Symmetry sectors of the spin-1/2 XXZ model on a graph of six sites and eleven bonds

The bonds ⟨ij⟩ are 1–2, 1–3, 1–4, 1–5, 2–5, 2–6, 3–5, 3–6, 4–5, 4–6, 5–6. H = Σ J [SᵢˣSⱼˣ + SᵢʸSⱼʸ + Δ SᵢᶻSⱼᶻ], in the sector whose total Sᶻ is N below its maximum. Enclose the lowest eigenvalue E₀, and find its symmetry, for
  (a) N = 3; J = 8 on 1–5, 5–6, 16 on 2–5, 3–5, 4–5 and 4 elsewhere; Δ = 2
  (b) N = 3; J = 4; Δ = 1
  (c) N = 3; J = 4; Δ = 2

Bounds are rounded outwards (lower ones down, upper ones up).

(a) Split the 20 states by their signs under the site swap (1 6)(2 3), the site swap (1 6) and ↑ ↔ ↓. In a sector, the amplitudes of a few configurations fix the rest, and each row below gives Hψ at one of them.

Sector (+ + +), on ↓↓↓↑↑↑, ↓↓↑↓↑↑, ↓↓↑↑↑↓, ↓↑↑↓↑↓, ↓↑↑↑↓↓: [[−8, 16, 4, 4, 2], [8, 0, 6, 2, 2], [4, 12, −4, 0, 8], [8, 8, 0, −4, 8], [4, 8, 16, 8, −28]]. Its characteristic polynomial is x⁵ + 44x⁴ + 48x³ − 12992x² − 118848x − 256256 = (x² + 20x + 56)(x³ + 24x² − 488x − 4576). At x = −34.4 − u, x³ + 24x² − 488x − 4576 is −(u³ + 79.2u² + 1410.88u + 95.744), which has no zero for u ≥ 0, and at x = −34.3 it has the other sign, 44.553. The factor x² + 20x + 56 first vanishes at −10 − 2√11 ≈ −16.63. So the lowest root lies between −34.4 and −34.3.

Sector (+ + −), on ↓↓↓↑↑↑, ↓↓↑↓↑↑, ↓↓↑↑↑↓, ↓↑↑↓↑↓, ↓↑↑↑↓↓: [[−8, −16, 4, −4, −2], [−8, −16, −2, 2, −2], [4, −4, −4, 0, 8], [−8, 8, 0, −4, 8], [−4, −8, 16, 8, −28]]. Its polynomial is x⁵ + 60x⁴ + 816x³ − 3392x² − 55872x + 145152 = (x + 36)(x² + 4x − 72)(x² + 20x − 56). The factor x² + 20x − 56 first vanishes at −10 − 2√39 ≈ −22.49 and x² + 4x − 72 first vanishes at −2 − 2√19 ≈ −10.72. The lowest root is −36.

Sector (+ − +), on ↓↓↑↓↑↑: one level, 0.

Sector (+ − −), on ↓↓↑↓↑↑: one level, −16.

Sector (− + +), on ↓↓↑↓↑↑, ↓↓↑↑↑↓: [[−16, −2], [−4, −4]]. Each diagonal entry, less the sizes of the rest of its row, gives the start of a Gershgorin disc: −18, −8. So no level is below −18.

Sector (− + −), on ↓↓↑↓↑↑, ↓↓↑↑↑↓: [[0, 6], [12, −4]]. Gershgorin's discs start at −6, −16. So no level is below −16.

Sector (− − +), on ↓↓↓↑↑↑, ↓↓↑↓↑↑: [[−8, −16], [−8, −16]]. Gershgorin's discs start at −24, −24. So no level is below −24.

Sector (− − −), on ↓↓↓↑↑↑, ↓↓↑↓↑↑: [[−8, 16], [8, 0]]. Gershgorin's discs start at −24, −8. So no level is below −24.

So E₀ = −36, in sector (+ + −). Every level of the other sectors is at least 1.60 higher. A bound from the fully symmetric sector alone would have been false.

(b) Split the 20 states by their signs under the site swap (1 6)(2 3), the site swap (1 6) and ↑ ↔ ↓.

Sector (+ + +), on ↓↓↓↑↑↑, ↓↓↑↓↑↑, ↓↓↑↑↑↓, ↓↑↑↓↑↓, ↓↑↑↑↓↓: [[−1, 4, 4, 2, 2], [2, 1, 4, 2, 2], [4, 8, −3, 0, 2], [4, 8, 0, −3, 2], [4, 8, 4, 2, −7]]. Its polynomial is x⁵ + 13x⁴ − 66x³ − 1530x² − 6399x − 8019 = (x − 11)(x + 3)²(x + 9)². The lowest root is −9.

Sector (+ + −), on ↓↓↓↑↑↑, ↓↓↑↓↑↑, ↓↓↑↑↑↓, ↓↑↑↓↑↓, ↓↑↑↑↓↓: [[−1, −4, 4, −2, −2], [−2, −3, 0, 2, −2], [4, 0, −3, 0, 2], [−4, 8, 0, −3, 2], [−4, −8, 4, 2, −7]]. Its polynomial is x⁵ + 17x⁴ + 22x³ − 458x² − 919x − 455 = (x − 5)(x + 1)²(x + 7)(x + 13). The lowest root is −13.

Sector (+ − +), on ↓↓↑↓↑↑: one level, 1.

Sector (+ − −), on ↓↓↑↓↑↑: one level, −3.

Sector (− + +), on ↓↓↑↓↑↑, ↓↓↑↑↑↓: [[−3, 0], [0, −3]]. Gershgorin's discs start at −3, −3. So no level is below −3.

Sector (− + −), on ↓↓↑↓↑↑, ↓↓↑↑↑↓: [[1, 4], [8, −3]]. Gershgorin's discs start at −3, −11. So no level is below −11.

Sector (− − +), on ↓↓↓↑↑↑, ↓↓↑↓↑↑: [[−1, −4], [−2, −3]]. Gershgorin's discs start at −5, −5. So no level is below −5.

Sector (− − −), on ↓↓↓↑↑↑, ↓↓↑↓↑↑: [[−1, 4], [2, 1]]. Gershgorin's discs start at −5, −1. So no level is below −5.

So E₀ = −13, in sector (+ + −). Every level of the other sectors is at least 2.00 higher. A bound from the fully symmetric sector alone would have been false.

(c) Split the 20 states by their signs under the site swap (1 6)(2 3), the site swap (1 6) and ↑ ↔ ↓.

Sector (+ + +), on ↓↓↓↑↑↑, ↓↓↑↓↑↑, ↓↓↑↑↑↓, ↓↑↑↓↑↓, ↓↑↑↑↓↓: [[−2, 4, 4, 2, 2], [2, 0, 4, 2, 2], [4, 8, −6, 0, 2], [4, 8, 0, −6, 2], [4, 8, 4, 2, −14]]. Its polynomial is x⁵ + 28x⁴ + 140x³ − 1792x² − 17376x − 38016 = (x + 4)(x + 6)(x³ + 18x² − 64x − 1584). At x = −15.6 − u, x³ + 18x² − 64x − 1584 is −(u³ + 28.8u² + 104.48u + 1.536), and at x = −15.5 it is 8.625. The factor x + 6 vanishes at −6 and x + 4 vanishes at −4. So the lowest root lies between −15.6 and −15.5.

Sector (+ + −), on ↓↓↓↑↑↑, ↓↓↑↓↑↑, ↓↓↑↑↑↓, ↓↑↑↓↑↓, ↓↑↑↑↓↓: [[−2, −4, 4, −2, −2], [−2, −4, 0, 2, −2], [4, 0, −6, 0, 2], [−4, 8, 0, −6, 2], [−4, −8, 4, 2, −14]]. Its polynomial is x⁵ + 32x⁴ + 284x³ + 400x² − 3488x − 8704 = (x² + 6x − 32)(x³ + 26x² + 160x + 272). At x = −17.92 − u, x³ + 26x² + 160x + 272 is −(u³ + 27.76u² + 191.5392u + 0.498…), and at x = −17.91 it is about 1.41. The factor x² + 6x − 32 first vanishes at −3 − √41 ≈ −9.40. So the lowest root lies between −17.92 and −17.91.

Sector (+ − +), on ↓↓↑↓↑↑: one level, 0.

Sector (+ − −), on ↓↓↑↓↑↑: one level, −4.

Sector (− + +), on ↓↓↑↓↑↑, ↓↓↑↑↑↓: [[−4, 0], [0, −6]]. Gershgorin's discs start at −4, −6. So no level is below −6.

Sector (− + −), on ↓↓↑↓↑↑, ↓↓↑↑↑↓: [[0, 4], [8, −6]]. Gershgorin's discs start at −4, −14. So no level is below −14.

Sector (− − +), on ↓↓↓↑↑↑, ↓↓↑↓↑↑: [[−2, −4], [−2, −4]]. Gershgorin's discs start at −6, −6. So no level is below −6.

Sector (− − −), on ↓↓↓↑↑↑, ↓↓↑↓↑↑: [[−2, 4], [2, 0]]. Gershgorin's discs start at −6, −2. So no level is below −6.

So −17.92 ≤ E₀ ≤ −17.91, in sector (+ + −). Every level of the other sectors is at least 2.31 higher. A bound from the fully symmetric sector alone would have been false.